Raising a lower bound a few operators at a time: 7 electrons in 6 orbitals of the vinoxy radical with its H4–C1–C2–O dihedral at 30°

The vinoxy radical (C₂H₃O, SMILES [CH2]C=O, with its heavy atoms numbered from the left), turned about its C1–C2 bond so that the dihedral H4–C1–C2–O is 30° (from 0°). Bond lengths in Å: C1–C2 1.41; C2–O 1.23. We keep 7 electrons in 6 localized ROHF/def2-SVP orbitals of the doublet, and freeze the other 16. Filled in the mean field: 1 = σ(C1–C2), 2 = π(C2–O), 3 = p(O). Half filled: 4 = p(C1). Empty: 5 = π*(C2–O), 6 = σ*(C1–C2).

Let a_p and b_p remove an up and a down electron from orbital p, and E_pq = a_p†a_q + b_p†b_q. Then H = Σ h_pq E_pq + ½ Σ (pq|rs) (E_pq E_rs − δ_qr E_ps) is defined by these rounded integrals, with h_pq = h_qp and (pq|rs) = (qp|rs) = (rs|pq). Any others are set to zero. That can drop small repulsion integrals. With that and the rounding, this H is only a model of the active space. Energies are in millihartree.
h11 = −3411, h22 = −3186, h33 = −3235, h44 = −2392, h55 = −2718, h66 = −2264, h12 = 6, h13 = −83, h14 = 30, h15 = −3, h16 = 161, h23 = −1, h24 = 121, h25 = 136, h34 = −23, h35 = 8, h36 = −41, h45 = −235, h46 = 1
(11|11) = 758, (11|22) = 366, (11|33) = 305, (11|44) = 478, (11|55) = 463, (11|66) = 667, (22|22) = 560, (22|33) = 569, (22|44) = 290, (22|55) = 494, (22|66) = 375, (33|33) = 754, (33|44) = 267, (33|55) = 460, (33|66) = 325, (44|44) = 492, (44|55) = 341, (44|66) = 463, (55|55) = 528, (55|66) = 471, (66|66) = 646
(12|12) = 15, (14|14) = 44, (15|15) = 23, (16|16) = 147, (23|23) = 25, (24|24) = 39, (25|25) = 134, (26|26) = 10, (35|35) = 12, (36|36) = 16, (45|45) = 54, (46|46) = 25, (56|56) = 30
(11|13) = −17, (11|24) = 56, (11|25) = 88, (11|36) = −36, (11|45) = −20, (22|13) = 13, (22|16) = −65, (22|24) = −70, (22|25) = −67, (22|34) = 10, (22|36) = 28, (22|45) = 82, (33|13) = 16, (33|16) = −47, (33|24) = −97, (33|25) = −137, (33|34) = 17, (33|36) = 64, (33|45) = 90, (44|13) = −14, (44|16) = 77, (44|24) = 42, (44|25) = 13, (44|36) = −20, (44|45) = −69, (55|16) = −80, (55|24) = −20, (55|25) = 27, (55|45) = 54, (66|13) = −11, (66|16) = −12, (66|24) = 44, (66|25) = 81, (66|36) = −33, (66|45) = −21
(12|14) = 19, (12|15) = 14, (12|56) = −19, (13|16) = −15, (14|46) = 25, (14|56) = −23, (15|26) = −13, (15|46) = −10, (15|56) = −20, (16|24) = 14, (16|25) = −39, (16|45) = −55, (23|35) = −15, (24|25) = 55, (24|36) = −19, (24|45) = −32, (25|36) = −33, (25|45) = −19, (26|56) = 12, (36|45) = 16

E₀ is the lowest energy of this finite-basis H for 7 electrons with total spin 1/2. ⟨H⟩ is linear in the moments γ_pq = ⟨E_pq⟩ and Γ(pq|rs) = ⟨E_pq E_rs⟩ − δ_qr γ_ps, the spin-free one- and two-electron reduced density matrices (RDMs). As H is real, we can take the state to be real, with γ_pq = γ_qp and Γ(pq|rs) = Γ(rs|pq) = Γ(qp|sr). Minimizing ⟨H⟩ over all values of the moments that meet a chosen set of necessary conditions is a semidefinite program, and gives a lower bound (the variational 2-RDM method, or bootstrap).

Our operators are the excitations E_pq, the triplet excitations M_pq = √6 b_p†a_q, the singlet pairs S_pq = b_q a_p + b_p a_q, the triplet pairs T_pq = √6 a_q a_p, the hole pairs S† and T†, and c_p = √2 a_p and c†. The square roots only clear fractions. Averaging a state over all directions of its spin leaves γ and Γ unchanged, so we always do so, for trial states too. Then γ and Γ determine the averages of our operators' products. Normal ordering gives
⟨E_pq†E_rs⟩ = δ_pr γ_qs + Γ(qp|rs)
⟨S_pq†S_rs⟩ = Γ(pr|qs) + Γ(ps|qr)
⟨T_pq†T_rs⟩ = Γ(pr|qs) − Γ(ps|qr)
For holes, add 2δ_pq w_rs + 2δ_rs w_pq − δ_ps w_rq − δ_rq w_ps to each Γ(pq|rs), where w = δ − γ.

The N-representability conditions that we impose are:
- Sum rules, two for the number of electrons and one for the total spin: Σ γ_pp = 7, Σ_r Γ(pq|rr) = 6γ_pq and Σ Γ(pq|qp) = −12.
- Box bounds: 0 ≤ γ_pp ≤ 2, 0 ≤ Γ(pp|qq) ≤ 4, and any other γ is within ±1 and Γ within ±2.
- ⟨A†A⟩ ≥ 0 for each single operator A above.
- The square O†O has ⟨O†O⟩ ≥ 0 for every real combination O of the operators in a chosen basis, so that their moment matrix ⟨A†B⟩ is positive semidefinite. It has a block for each type of operator, and the constant 1 counts as type E. Complete blocks give the P (S, T), Q (S†, T†) and G (E, M) conditions.

This H is small enough to diagonalize, so we do that first. To make a trial state, we take the main kets of the exact lowest state, and optimize and round their amplitudes. This trial state, which we don't normalize, gives an upper bound. In its kets, pq creates the singlet pair a_p†b_q† + a_q†b_p†, pp creates a_p†b_p†, and a lone p creates a_p†.
ψ = 200|11 22 33 4⟩ − 30|11 33 55 4⟩ − 20|11 33 44 2⟩ − 20|11 33 45 2⟩ + 16|11 33 44 5⟩ − 13|22 33 66 4⟩ + 12|11 22 44 3⟩ + 9|22 33 44 1⟩ − 5|11 22 35 4⟩ − 5|11 25 33 4⟩ + 5|16 22 33 5⟩ + 5|22 33 46 1⟩ + 4|11 22 45 3⟩ + 3|11 25 36 4⟩ − 3|11 33 55 2⟩ − 3|12 33 56 4⟩ + 3|16 33 44 2⟩ − 2|11 22 36 5⟩ + 2|11 24 55 3⟩ − 2|11 25 44 3⟩ − 2|11 36 44 2⟩ + 2|16 22 33 4⟩ + 2|16 25 33 4⟩ − 2|22 33 55 4⟩ + 2|33 55 66 4⟩ − |11 36 55 4⟩ − |16 33 44 5⟩ − |22 33 56 1⟩ + |33 45 66 2⟩
Its energy is U ≈ −13168.872, and its correlation energy, counted from its first ket, is 52. The orbitals hold 1.99, 1.92, 1.99, 1.02, 0.07 and 0.01 electrons. By the gap we mean U minus the lower bound, and by a gain or loss a rise or fall of the lower bound. We also solve with complete blocks beforehand, and use that bound and E₀ to judge our progress and decide when to stop.

We start with these operators in the basis:
Complete blocks: M, S†, T
The bound is then −13756.

At each step we look for single operators or small groups that would rule out the current minimizer, and shortlist them, mainly by cheap estimates that use ψ. We try each candidate by solving again, and keep the one that raises the bound most per operator. Those that we show or work through are picked afterwards: the winner, and a sample that favours large gains and violations. Choices are made before rounding, and ties or very near ties are broken arbitrarily. Gains, losses and computed bounds follow from the rounded gaps, so a very small gain or loss shows as zero. Moments, matrix entries, weights and other diagnostics are each rounded from unrounded values, so they can disagree in the last digits, or show as zero when small. Numbers are computed in floating point unless they are called proved. Proved bounds are rounded outwards, and the windows between them come from the printed numbers, as do percentages. By the minimizer we mean the optimal moments, taken near their analytic centre if they aren't unique.

The dual solution is a certificate: it writes ⟨H⟩ as the bound plus nonnegative terms, such as weighted squares. A term's slack is its value in ψ, so the slacks add up to the gap and show where the bound, or ψ, falls short. In a tight certificate, an operator's square can therefore have a large weight only if the operator nearly annihilates ψ. A certificate's split into squares isn't unique, so squares that we quote in different places can come from different splits. If a square averages to −v at the minimizer, forcing it up to zero should raise the bound by about kv²/2, where k is its stiffness. A new operator often gains more than that, since it allows other squares too. One extra solve gives the stiffness of every square: 1/k = gᵀ(∇²Φ)⁻¹g, where g is the gradient of that average with respect to the independent moments, and Φ = −μ Σ log det is the interior-point solver's barrier, summed over the blocks and scalar inequalities, at the central path's point with μ = gap/200.

Step 1. The gap is 587. We try 12 candidates, and show 7.
Slack in each block or other part of the certificate, leaving out any that rounds to zero: single operators 4, M 177, S† 153, T 253.
Terms with most slack, taking at most one from each block: the square of T35 + 0.72 T23 − 0.33 T46 − 0.33 T56 + … with weight 45 has 143; the square of M33 − 0.99 M24 + 0.76 M54 + 0.7 M22 + … with weight 30 has 115.
(a) The minimizer has Γ(23|35) = −0.93 (−0.03 in ψ; coefficient −30 in ⟨H⟩, counting every term with this moment) and Γ(22|33) = 2.40 (3.82 in ψ). For A = T23†, B = T35† and C = T34†,
⟨A†A⟩ = 6 − 3γ22 − 3γ33 + Γ(22|33) − Γ(23|32) = 0
⟨A†B⟩ = 3γ25 + Γ(23|35) − Γ(25|33) = −2.04, ⟨B†B⟩ = 6 − 3γ33 − 3γ55 + Γ(33|55) − Γ(35|53) = 0.25
⟨A†C⟩ = 3γ24 + Γ(23|34) − Γ(24|33) = −1.39, ⟨B†C⟩ = −3γ45 + Γ(33|45) − Γ(34|53) = −0.43, ⟨C†C⟩ = 6 − 3γ33 − 3γ44 + Γ(33|44) − Γ(34|43) = 0
So O = A + 0.8B + 0.7C has ⟨O†O⟩ = −5.5, against less than 0.01 in ψ.
Adding T23†, T34† and T35† would give the enlarged matrix the lowest eigenvalue −2.6, whose eigenvector's square has stiffness 420, which suggests a gain of 1420, except that a gain can't exceed the gap. They gain 365.
(b) The minimizer has Γ(23|35) = −0.93 (−0.03 in ψ; coefficient −30 in ⟨H⟩), γ22 = 1.62, γ25 = −0.09, γ55 = 0.69, Γ(23|32) = −1.18 and Γ(35|53) = −0.28. For O = E32 + E35,
⟨O†O⟩ = [γ22 + Γ(23|32)] + [γ55 + Γ(35|53)] + 2[γ25 + Γ(23|35)] = 0.44 + 0.41 − 2.04 = −1.19, against 0.01 in ψ.
Adding E32 and E35 would give eigenvalue −0.60 and stiffness 220, so we expect 40. They gain 36.
(c) The minimizer has Γ(25|33) = 0.83 (0.06 in ψ; coefficient −274 in ⟨H⟩), Γ(11|25) = −0.55 (0.06 in ψ; coefficient 176 in ⟨H⟩), Γ(33|33) = 1.16 (1.98 in ψ), γ11 = 1.69, γ33 = 1.57, Γ(11|11) = 1.49, Γ(11|33) = 2.94 and Γ(25|52) = −0.27. For O = E25 − 0.9 E33 + 0.8 E11,
⟨O†O⟩ = [γ55 + Γ(25|52)] + 0.81[γ33 + Γ(33|33)] + 0.64[γ11 + Γ(11|11)] − 1.8Γ(25|33) + 1.6Γ(11|25) − 1.44Γ(11|33) = 0.42 + 2.21 + 2.04 − 1.49 − 0.88 − 4.23 = −1.93, against 0.10 in ψ.
Adding E11, E25 and E33 would give eigenvalue −0.79 and stiffness 370, so we expect 115. They gain 129.
Gains from other candidates: E32, E34 and E35 → 53; T12† and T14† → 14; T12†, T14† and T46† → 36; T23† and T35† → 201.
We keep T23†, T34† and T35†. Since T35† puts an electron into the nearly full p(O), it nearly annihilates ψ, and its square averages to only 0.014 there. The new certificate has T35† in the square of T23† + 0.65 T35† + 0.54 T34†, with weight 126, and its cross terms with T35† supply −165 of the coefficient −274 of Γ(25|33) in ⟨H⟩.

Step 2. The gap is 222.1. We try 18 candidates, and show 9.
Terms with most slack: the square of T46 − 0.43 T14 − 0.37 T56 + 0.19 T15 + … with weight 62 has 45; the square of M46 + 0.83 M26 + 0.33 M21 − 0.28 M41 + … with weight 40 has 29.
(a) The minimizer has Γ(22|33) = 3.12 (3.82 in ψ) and Γ(23|32) = −1.52 (−1.91 in ψ; coefficient 25 in ⟨H⟩). For A = T23†, B = T34† and C = T36†,
⟨A†A⟩ = 6 − 3γ22 − 3γ33 + Γ(22|33) − Γ(23|32) = 0.02
⟨A†B⟩ = 3γ24 + Γ(23|34) − Γ(24|33) = 0.017, ⟨B†B⟩ = 6 − 3γ33 − 3γ44 + Γ(33|44) − Γ(34|43) = 0.01
⟨A†C⟩ = 3γ26 + Γ(23|36) − Γ(26|33) = 0.10, ⟨B†C⟩ = −3γ46 + Γ(33|46) − Γ(34|63) = −0.07, ⟨C†C⟩ = 6 − 3γ33 − 3γ66 + Γ(33|66) − Γ(36|63) = 0.31
So O = A − 0.9B − 0.5C has ⟨O†O⟩ = −0.088, against 0.0051 in ψ.
Adding T36† would give eigenvalue −0.042 and stiffness 80, so we expect 0.1. It gains 0.3.
(b) The minimizer has Γ(22|33) = 3.12 (3.82 in ψ) and γ55 = 0.35 (0.07 in ψ). For A = T23†, B = T35† and C = T26†,
⟨A†A⟩ = 6 − 3γ22 − 3γ33 + Γ(22|33) − Γ(23|32) = 0.02
⟨A†B⟩ = 3γ25 + Γ(23|35) − Γ(25|33) = −0.05, ⟨B†B⟩ = 6 − 3γ33 − 3γ55 + Γ(33|55) − Γ(35|53) = 0.11
⟨A†C⟩ = −3γ36 + Γ(22|36) − Γ(23|62) = −0.36, ⟨B†C⟩ = Γ(23|65) − Γ(25|63) = −0.39, ⟨C†C⟩ = 6 − 3γ22 − 3γ66 + Γ(22|66) − Γ(26|62) = 0.73
So O = A + 0.8B + 0.7C has ⟨O†O⟩ = −0.57, against 0.13 in ψ.
Adding T26† would give eigenvalue −0.32 and stiffness 180, so we expect 9.2. It gains 14.1.
(c) The minimizer has Γ(44|45) = 0.38 (0.03 in ψ; coefficient −138 in ⟨H⟩), Γ(44|44) = 0.27, Γ(44|55) = 0.43 and Γ(45|54) = −0.27. For O = S45 − 0.8 S44,
⟨O†O⟩ = [Γ(44|55) + Γ(45|54)] + 1.28Γ(44|44) − 3.2Γ(44|45) = 0.16 + 0.35 − 1.22 = −0.71, against 0.017 in ψ.
Adding S44 and S45 would give eigenvalue −0.43 and stiffness 120, so we expect 11. They gain 9.7.
Gains from other candidates: E16, E22 and E44 → 19.4; T15† → 0.4; T24† and T25† → 7.0; T25† → 0.2; T46† → 3.4; T56† → 14.6.
We keep T56†, which puts a triplet pair into π*(C2–O) and σ*(C1–C2).

Step 3. The gap is 207.5. We try 16 candidates, and show 7.
(a) The minimizer has γ55 = 0.36 (0.07 in ψ). For A = T35† and B = T26†,
⟨A†A⟩ = 6 − 3γ33 − 3γ55 + Γ(33|55) − Γ(35|53) = 0.052
⟨A†B⟩ = Γ(23|65) − Γ(25|63) = −0.28, ⟨B†B⟩ = 6 − 3γ22 − 3γ66 + Γ(22|66) − Γ(26|62) = 0.70
So O = A + 0.4B has ⟨O†O⟩ = −0.060, against 0.064 in ψ.
Adding T26† would give eigenvalue −0.20 and stiffness 200, so we expect 4.0. It gains 8.5.
(b) The minimizer has Γ(44|45) = 0.37 (0.03 in ψ; coefficient −138 in ⟨H⟩), Γ(45|54) = −0.36 (−0.01 in ψ; coefficient 54 in ⟨H⟩), Γ(44|44) = 0.21 and Γ(44|55) = 0.49. For O = S45 − 0.8 S44,
⟨O†O⟩ = [Γ(44|55) + Γ(45|54)] + 1.28Γ(44|44) − 3.2Γ(44|45) = 0.13 + 0.27 − 1.18 = −0.78, against 0.017 in ψ.
Adding S44 and S45 would give eigenvalue −0.48 and stiffness 110, so we expect 13. They gain 11.3.
(c) The minimizer has Γ(44|45) = 0.37 (0.03 in ψ; coefficient −138 in ⟨H⟩) and Γ(16|45) = 0.53 (0.05 in ψ; coefficient −110 in ⟨H⟩). For A = E45, B = E16, C = E54 and D = E44,
⟨A†A⟩ = γ55 + Γ(45|54) = 0
⟨A†B⟩ = Γ(16|54) = −0.05, ⟨B†B⟩ = γ66 + Γ(16|61) = 0.15
⟨A†C⟩ = Γ(45|45) = −0.30, ⟨B†C⟩ = Γ(16|45) = 0.53, ⟨C†C⟩ = γ44 + Γ(45|54) = 0.67
⟨A†D⟩ = γ45 + Γ(44|45) = 0.57, ⟨B†D⟩ = Γ(16|44) = −0.44, ⟨C†D⟩ = Γ(44|45) = 0.37, ⟨D†D⟩ = γ44 + Γ(44|44) = 1.24
So O = A − 0.9B + 0.8C − 0.7D has ⟨O†O⟩ = −1.8, against 1.0 in ψ.
Adding E16, E44, E45 and E54 would give eigenvalue −0.60 and stiffness 250, so we expect 45. They gain 41.5.
Gains from other candidates: T12† → 2.9; T14† → 6.6; T24† and T25† → 10.2; T45† → 0.2.
We keep E16, E44, E45 and E54.

Step 4. The gap is 166.0. We try 31 candidates, and show 10.
Terms with most slack: the square of M26 + 0.79 M46 − 0.32 M41 + 0.27 M43 + … with weight 38 has 25; the square of E16 − 0.38 E45 − 0.35 E54 + 0.33 E44 with weight 122 has 25.
(a) The minimizer has Γ(16|44) = −0.36 (−0.01 in ψ; coefficient 154 in ⟨H⟩), Γ(16|22) = 0.30 (−0.01 in ψ; coefficient −130 in ⟨H⟩), γ22 = 1.72, γ44 = 1.17, γ66 = 0.15, Γ(16|61) = 0.01, Γ(22|22) = 1.58, Γ(22|44) = 1.94 and Γ(44|44) = 0.40. For O = E16 + 0.7 E44 − 0.5 E22,
⟨O†O⟩ = [γ66 + Γ(16|61)] + 0.49[γ44 + Γ(44|44)] + 0.25[γ22 + Γ(22|22)] + 1.4Γ(16|44) − Γ(16|22) − 0.7Γ(22|44) = 0.16 + 0.77 + 0.83 − 0.50 − 0.30 − 1.36 = −0.40, against 0.13 in ψ.
Adding E22 would give eigenvalue −0.33 and stiffness 500, so we expect 27. It gains 39.8.
(b) The minimizer has γ16 = 0.07. For O = E16 + 0.8 E44 − 0.8,
⟨O†O⟩ = [γ66 + Γ(16|61)] + 0.64[γ44 + Γ(44|44)] + 0.64 + 1.6Γ(16|44) − 1.6γ16 − 1.28γ44 = 0.16 + 1.00 + 0.64 − 0.58 − 0.11 − 1.50 = −0.39, against 0.023 in ψ.
Adding the constant would give eigenvalue −0.21 and stiffness 2200, so we expect 49. It gains 40.1.
Gains from other candidates: E22, E36 and E61 → 65.1; E33 → 27.3; E36 → 2.6; E42 → 6.0; T13† → 0.2; T14† → 3.3; T14†, T15† and T46† → 27.1; T25† → 0.3.
We keep the constant.

Step 5. The gap is 125.9. We try 31 candidates, and show 8.
(a) The minimizer has Γ(24|36) = 0.35 (0.02 in ψ; coefficient −38 in ⟨H⟩), Γ(36|63) = −0.14 (−0.01 in ψ; coefficient 16 in ⟨H⟩), Γ(22|36) = −0.35 (0.00 in ψ; coefficient 56 in ⟨H⟩), γ22 = 1.75, γ66 = 0.14, Γ(22|22) = 1.62, Γ(22|24) = 0.19 and Γ(24|42) = −0.79. For O = E36 − 0.3 E42 + 0.1 E22,
⟨O†O⟩ = [γ66 + Γ(36|63)] + 0.09[γ22 + Γ(24|42)] + 0.01[γ22 + Γ(22|22)] − 0.6Γ(24|36) + 0.2Γ(22|36) − 0.06Γ(22|24) = 0.000 + 0.086 + 0.034 − 0.210 − 0.070 − 0.011 = −0.171, against 0.11 in ψ.
Adding E22, E36 and E42 would give eigenvalue −0.44 and stiffness 210, so we expect 20. They gain 28.6, and separately they gain 3.2, 9.1 and 8.1.
(b) The minimizer has Γ(16|16) = −0.40 (−0.13 in ψ; coefficient 147 in ⟨H⟩), Γ(11|11) = 1.83 and Γ(66|66) = 0.047. For O = S66 + 0.2 S11,
⟨O†O⟩ = 2Γ(66|66) + 0.08Γ(11|11) + 0.8Γ(16|16) = 0.094 + 0.146 − 0.320 = −0.080, against 0.074 in ψ.
Adding S11 and S66 would give eigenvalue −0.073 and stiffness 250, so we expect 0.7. They gain 1.4.
(c) The minimizer has Γ(22|33) = 3.17 (3.82 in ψ) and Γ(23|32) = −1.56 (−1.91 in ψ; coefficient 25 in ⟨H⟩). For A = T23†, B = T12† and C = T56†,
⟨A†A⟩ = 6 − 3γ22 − 3γ33 + Γ(22|33) − Γ(23|32) = 0.07
⟨A†B⟩ = 3γ13 + Γ(12|23) − Γ(13|22) = 0.33, ⟨B†B⟩ = 6 − 3γ11 − 3γ22 + Γ(11|22) − Γ(12|21) = 0.29
⟨A†C⟩ = Γ(25|36) − Γ(26|35) = 0.48, ⟨B†C⟩ = Γ(15|26) − Γ(16|25) = −0.89, ⟨C†C⟩ = 6 − 3γ55 − 3γ66 + Γ(55|66) − Γ(56|65) = 5.22
So O = A − 0.9B − 0.2C has ⟨O†O⟩ = −0.59, against 0.18 in ψ.
Adding T12† would give eigenvalue −0.39 and stiffness 68, so we expect 5.2. It gains 11.4.
Gains from other candidates: E42 → 8.1; E61 → 16.9; E66 → 1.0; T14† → 7.7; T15† → 0.6.
We keep E61, which moves an electron from σ(C1–C2) to σ*(C1–C2). The new certificate has E61 in the square of E16 + 0.67 E44 + 0.22 E61 − 0.67 + …, with weight 129, and its cross terms with E61 supply 58 of the coefficient 147 of Γ(16|16) in ⟨H⟩.

Step 6. The gap is 109.0. We try 31 candidates, and show 7.
The off-diagonal moments that lower the minimizer's energy most, relative to ψ, are Γ(25|33) = 0.33 (0.06 in ψ; coefficient −274 in ⟨H⟩), Γ(16|25) = 0.53 (0.07 in ψ; coefficient −78 in ⟨H⟩) and γ45 = 0.10 (0.03 in ψ; coefficient −470 in ⟨H⟩).
add | lowest eigenvector of the enlarged matrix | eigenvalue −v | eigenvector's square in ψ | k | kv²/2 | gain
E31 | 0.7 E45 + 0.5 E31 − 0.4 E44 + 0.3 + … | −0.11 | 0.053 | 230 | 1.4 | 5.2
E36, E42 | 0.7 E36 + 0.4 E45 − 0.3 E16 − 0.3 E42 + … | −0.35 | 0.12 | 300 | 18 | 25.8
S16, S66 | 0.8 S16 + 0.6 S66 | −0.058 | 0.011 | 230 | 0.4 | 1.0
T12† | 0.6 T12† − 0.6 T23† − 0.3 T34† − 0.3 T35† + … | −0.32 | 0.13 | 71 | 3.6 | 10.9
T14† | 0.7 T14† − 0.6 T34† + 0.3 T35† + 0.1 T23† + … | −0.30 | 0.039 | 44 | 2.0 | 5.7
T26† | 0.8 T23† + 0.5 T35† + 0.4 T26† + 0.2 T34† + … | −0.12 | 0.044 | 370 | 2.7 | 9.5
T46† | 0.8 T23† − 0.5 T34† − 0.3 T46† + 0.1 T35† + … | −0.22 | 0.21 | 160 | 3.9 | 8.0
We keep E36 and E42. To see why E45 and E42 go together, note that E45|11 33 45 2⟩ = −2 E42|11 22 33 4⟩ and E45|11 25 33 4⟩ = E42|11 22 33 4⟩. In ψ, |11 33 45 2⟩, |11 25 33 4⟩ and |11 22 33 4⟩ have amplitudes −20, −5 and 200, so they cancel in E45 − 0.17 E42. Its square averages to 0.023 in ψ, against 0.057 for E45 alone. The new certificate has E42 in the square of E16 − 0.71 E36 − 0.59 E45 + 0.28 E42 − 0.73 + …, with weight 76, and its cross terms with E42 supply −30 of the coefficient −38 of Γ(24|36) in ⟨H⟩.

Step 7. The gap is 83.2. We try 29 candidates.
As a check, we then solve for each operator not yet in block E, with these gains: E11 → 7.9; E12 → 0.1; E13 → 1.3; E14 → 0.1; E15 → 0.2; E21 → 0.1; E22 → 1.7; E23 → 0.1; E24 → 5.3; E25 → 10.7; E26 → 0.2; E31 → 2.2; E32 → 0.4; E33 → 0.4; E34 → 0.5; E35 → 0.2; E41 → 0.5; E43 → 0.4; E46 → 0.1; E51 → 0.1; E52 → 13.9; E53 → 0.1; E55 → 3.7; E56 → 0.1; E62 → 0.0; E63 → 0.2; E64 → 0.1; E65 → 0.0; E66 → 3.0.
And for each not yet in block T†: T12† → 4.6; T13† → 0.0; T14† → 2.0; T15† → 1.4; T16† → 0.2; T24† → 0.5; T25† → 0.1; T26† → 5.8; T36† → 0.2; T45† → 0.1; T46† → 3.0.
The best of these is also the best of our candidates. We keep E52, which moves an electron from π(C2–O) to π*(C2–O). The new certificate has E52 in the square of E16 + 0.45 E36 + 0.32 E44 − 0.18 E52 + …, with weight 116, and its cross terms with E52 supply −43 of the coefficient −78 of Γ(16|25) in ⟨H⟩.

Step 8. The gap is 69.3. We try 30 candidates, and show 7.
Slack by part: single operators 3, E 18, M 25, S† 18, T 2, T† 3.
(a) The minimizer has Γ(55|66) = 0.178 (0.00 in ψ), Γ(24|55) = 0.142 (0.01 in ψ; coefficient −40 in ⟨H⟩), γ44 = 1.12, γ55 = 0.21, γ66 = 0.103, Γ(24|42) = −0.83, Γ(24|66) = −0.048, Γ(55|55) = 0.11 and Γ(66|66) = 0.009. For O = E66 − 0.7 E55 + 0.5 E24,
⟨O†O⟩ = [γ66 + Γ(66|66)] + 0.49[γ55 + Γ(55|55)] + 0.25[γ44 + Γ(24|42)] − 1.4Γ(55|66) + Γ(24|66) − 0.7Γ(24|55) = 0.112 + 0.157 + 0.073 − 0.249 − 0.048 − 0.099 = −0.054, against 0.076 in ψ.
Adding E24, E55 and E66 would give eigenvalue −0.23 and stiffness 240, so we expect 6.3. They gain 13.3, and separately they gain 5.8, 3.0 and 4.8.
(b) The minimizer has Γ(11|45) = 0.30 (0.07 in ψ; coefficient −40 in ⟨H⟩) and γ44 = 1.12 (1.02 in ψ). For A = E45, B = E11, C = E44 and D = 1,
⟨A†A⟩ = γ55 + Γ(45|54) = 0.132
⟨A†B⟩ = Γ(11|45) = 0.295, ⟨B†B⟩ = γ11 + Γ(11|11) = 3.75
⟨A†C⟩ = γ45 + Γ(44|45) = 0.222, ⟨B†C⟩ = Γ(11|44) = 2.06, ⟨C†C⟩ = γ44 + Γ(44|44) = 1.42
⟨A†D⟩ = γ45 = 0.093, ⟨B†D⟩ = γ11 = 1.902, ⟨C†D⟩ = γ44 = 1.116, ⟨D†D⟩ = 1
So O = A − 0.6B − 0.6C + 1.7D has ⟨O†O⟩ = −0.095, against 0.039 in ψ.
Adding E11 would give eigenvalue −0.044 and stiffness 2400, so we expect 2.3. It gains 8.1.
Gains from other candidates: E15 → 0.1; E24 → 5.8; E25 → 8.0; T12† → 3.8; T14†, T15† and T26† → 12.2.
We keep E11, which counts the electrons in σ(C1–C2).

Step 9. The gap is 61.2. We try 30 candidates, and show 11.
Terms with most slack: the square of E16 + 0.62 E44 − 0.45 E45 − 1.23 + … with weight 162 has 10; the square of M56 + 0.59 M46 + 0.23 M23 + 0.09 M43 + … with weight 60 has 6.
(a) The minimizer has γ55 = 0.17 (0.07 in ψ) and γ44 = 1.09 (1.02 in ψ). For A = T35†, B = T34† and C = T26†,
⟨A†A⟩ = 6 − 3γ33 − 3γ55 + Γ(33|55) − Γ(35|53) = 0.055
⟨A†B⟩ = −3γ45 + Γ(33|45) − Γ(34|53) = −0.063, ⟨B†B⟩ = 6 − 3γ33 − 3γ44 + Γ(33|44) − Γ(34|43) = 0.106
⟨A†C⟩ = Γ(23|65) − Γ(25|63) = −0.067, ⟨B†C⟩ = Γ(23|64) − Γ(24|63) = −0.16, ⟨C†C⟩ = 6 − 3γ22 − 3γ66 + Γ(22|66) − Γ(26|62) = 0.52
So O = A + 0.9B + 0.4C has ⟨O†O⟩ = −0.058, against 0.061 in ψ.
Adding T26† would give eigenvalue −0.064 and stiffness 480, so we expect 1.0. It gains 4.1.
(b) The minimizer has Γ(16|52) = 0.06 (−0.01 in ψ; coefficient −78 in ⟨H⟩) and Γ(16|25) = 0.17 (0.07 in ψ; coefficient −78 in ⟨H⟩). For A = E16, B = E25, C = E52 and D = E61,
⟨A†A⟩ = γ66 + Γ(16|61) = 0.08
⟨A†B⟩ = Γ(16|52) = 0.064, ⟨B†B⟩ = γ55 + Γ(25|52) = 0.12
⟨A†C⟩ = Γ(16|25) = 0.17, ⟨B†C⟩ = Γ(25|25) = −0.38, ⟨C†C⟩ = γ22 + Γ(25|52) = 1.77
⟨A†D⟩ = Γ(16|16) = −0.27, ⟨B†D⟩ = Γ(16|25) = 0.17, ⟨C†D⟩ = Γ(16|52) = 0.06, ⟨D†D⟩ = γ11 + Γ(16|61) = 1.92
So O = A − B − 0.3C + 0.2D has ⟨O†O⟩ = −0.21, against 0.059 in ψ.
Adding E25 would give eigenvalue −0.18 and stiffness 340, so we expect 5.5. It gains 7.8.
Gains from other candidates: E22, E55 and E66 → 17.5; E24 and E66 → 18.6; E31 → 1.9; E33 → 2.2; E46 → 0.1; E66 → 14.9; S14, S26 and S46 → 2.8; T12† → 2.9; T46† → 1.8.
We keep E66, which counts the electrons in σ*(C1–C2). The sum E11 + E66 counts the electrons in σ(C1–C2) and σ*(C1–C2) together, and that number fluctuates much less than its parts: its variance is 0.0035 in ψ, against 0.022 for E66 alone. The new certificate has E66 in the square of E11 + 0.89 E66 + 0.09 E42 − 2.35 + …, with weight 182, and its cross terms with E66 supply 29 of the coefficient 88 of Γ(24|66) in ⟨H⟩.

In tables, O combines the new operators, and perhaps some already in the basis, so that its square has a negative average at the minimizer.

Steps 10 to 14, showing only what we keep:
step | gap | add | O | ⟨O†O⟩ | in ψ | gain
10 | 46.3 | E25 | E25 − 0.7 E36 − 0.6 E16 + 0.3 E52 | −0.23 | 0.045 | 12.1
11 | 34.2 | E24 | E36 − 0.8 E24 + 0.2 E54 − 0.1 E52 | −0.058 | 0.026 | 5.0
12 | 29.15 | E33 | E16 + 0.65 E33 − 0.6 E11 − 0.6 E25 − 0.2 E52 + 0.1 E61 | −0.035 | 0.030 | 2.53
13 | 26.62 | E63 | E25 + 0.3 E44 − 0.17 E33 + 0.16 E52 − 0.08 E63 − 0.05 E61 | −0.0032 | 0.011 | 2.44
14 | 24.18 | E22 | E36 − 0.3 E11 + 0.3 E22 + 0.3 E25 | −0.0080 | 0.014 | 1.67

With 20 operators added, the bound is −13191.38 and the gap is 22.51. We stop here to keep the program small.

To judge what completing one block would gain, we can add up kv²/2 over the negative eigenvectors that it would have at the last minimizer:
block | lowest eigenvalue | Σ kv²/2 | gain
E | −0.068 | 1.8 | 7.72
S | −0.31 | 5.0 | 5.06
T† | −0.051 | 0.40 | 2.28
Completing every block, which gives all of P, Q and G, would leave a gap of 12.28. Adding the T1 and T2 conditions as well, ⟨O†O + OO†⟩ ≥ 0 for every cubic O, would leave 3.15.

To see which of the first 13 choices still matter, we take each out of the final basis in turn:
operators | gain when added | loss if removed now
T23†, T34†, T35† | 365 | 1.54
T56† | 14.6 | 0.58
E16, E44, E45, E54 | 41.5 | 156.5
1 | 40.1 | 10.6
E61 | 16.9 | 10.8
E36, E42 | 25.8 | 16.9
E52 | 13.9 | 21.1
E11 | 8.1 | 21.0
E66 | 14.9 | 16.0
E25 | 12.1 | 16.7
E24 | 5.0 | 7.8
E33 | 2.53 | 3.30
E63 | 2.44 | 2.90

The sum-of-squares certificate for the conditions that we chose, rounded to rational numbers and verified in exact arithmetic, proves E₀ ≥ −13191.39. These are some of its main squares:
weight | operator | slack
361 | E16 + 0.31 E44 + 0.24 E11 − 0.89 + … | 1.6
262 | E66 + 0.95 E11 + 0.42 E44 − 2.42 + … | 0.9
167 | E25 − 0.53 E33 + 0.26 E24 + 1.35 + … | 1.2
106 | M16 + 0.14 M11 + 0.12 M45 + 0.11 M66 + … | 1.3
56 | S22† − 0.45 S24† − 0.41 S25† + 0.19 S45† + … | 0.3
27 | M25 + 0.3 M22 + 0.18 M36 − 0.15 M52 + … | 0.3
Since E16 takes an electron from the nearly empty σ*(C1–C2), it nearly annihilates ψ, and its square averages to only 0.014 there.

With the trial state, we have proved −13191.39 ≤ E₀ ≤ −13168.87, a window of 22.52, or 43% of ψ's correlation energy. Our earlier diagonalization gave E₀ ≈ −13170.52, so the lower bound is off by 20.87 and the upper by 1.65.